10 repelling beads joined by 15 springs

Classical beads a to j move in three dimensions. Each of the springs ab, ae, ai, bc, bh, cd, cj, de, dj, ef, fg, fi, gh, gj, hi has the energy r²/2, and each of the 45 pairs of beads adds −ln r, r being their distance. Springs can cross. Enclose the lowest energy E₀.

Bounds are rounded outwards (lower ones down, upper ones up), the best c down, and energies in other dimensions up. Gaps come from the printed bounds.

For any w > 0, −ln r ≥ m(w) − wr²/2 with m = (1 + ln w)/2, and equality at w = 1/r². Giving each pair a weight w leaves Σ m(w) plus a quadratic form in the positions, with the matrix Ω = L − L(w), where L is the springs' graph Laplacian and L(w) that of the weights. So Ω ⪰ 0 proves E₀ ≥ Σ m(w).

Equal weights. The degrees are 3, 3, 3, 3, 3, 3, 3, 3, 3, 3, and det(λ − L) = λ(λ³ − 10λ² + 28λ − 20)(λ³ − 10λ² + 31λ − 29)². Its lowest nonzero root, 1.0968, must cover the eigenvalue 10w of L(w), so w = 0.1096 (rounded down) and E₀ ≥ −27.25.

Paths. There are 15, 21, 9 pairs at graph distances D = 1, 2, 3. Try w = c/D². By Cauchy–Schwarz a pair's r² is at most D times the sum of r² along a shortest path, so it loads each spring there by c/D, shared equally among such paths. The loads, divided by c, are
bc de gj: 1 + 4/2 + 2/3 = 3.6667
ab ae bh ef fg gh: 1 + 3/2 + 2/3 = 3.1667
ai fi hi: 1 + 2/2 + 2/3 = 2.6667
cd cj dj: 1 + 2/2 + 1/3 = 2.3333
Loads up to 1 keep Ω ⪰ 0, so c ≈ 0.2727. The unrounded c gives m ≈ −0.1496, −0.8428, −1.2483 and E₀ ≥ −31.18. Testing Ω directly allows c = 0.3941, for −22.90.

Free weights. E is convex in the Gram matrix of the beads, so its minimum in 9 dimensions is easy to find, and its unrounded distances give the best w, here rounded down.
pairs | D | r | w | m
ab ae bh ef fg gh | 1 | 1.763 | 0.321 | −0.0682
ai fi hi | 1 | 1.565 | 0.408 | 0.0518
bc de gj | 1 | 2.103 | 0.226 | −0.2436
cd cj dj | 1 | 1.384 | 0.522 | 0.1750
ac ad ch df fj hj | 2 | 3.273 | 0.0933 | −0.6860
af ah fh | 2 | 2.161 | 0.214 | −0.2709
bd bj ce cg dg ej | 2 | 2.824 | 0.125 | −0.5397
be bg eg | 2 | 2.569 | 0.151 | −0.4452
bi ei gi | 2 | 2.523 | 0.157 | −0.4258
ag bf eh | 3 | 2.942 | 0.115 | −0.5814
aj cf dh | 3 | 3.702 | 0.0729 | −0.8093
ci di ij | 3 | 4.108 | 0.0592 | −0.9134
Ω has the diagonal 1.148, 1.308, 1.161, 1.161, 1.308, 1.148, 1.308, 1.148, 1.127, 1.161, and exact elimination finds only the positive pivots 1.15, 0.906, 0.584, 0.917, 0.332, 0.538, 0.02, 0.02, 0.002. So E₀ ≥ −18.152. Weights of 14 digits (<0.01 s) give −18.113167, and with the best of 150 descents in 3D,
−18.113167 ≤ E₀ ≤ −18.113166.

Relative to the spring energy, which the virial theorem fixes at 22.5, the gap is 41% with equal weights, 58% with paths, 21% with the best c and under 0.0001% with free weights. The relaxed optimum spans 3 dimensions (numerically), with Σx² = 19.6, 6.59, 6.59 along its principal axes. The best energies found in 1D (−8.2398) and in 2D (−15.9374) obey the same bound.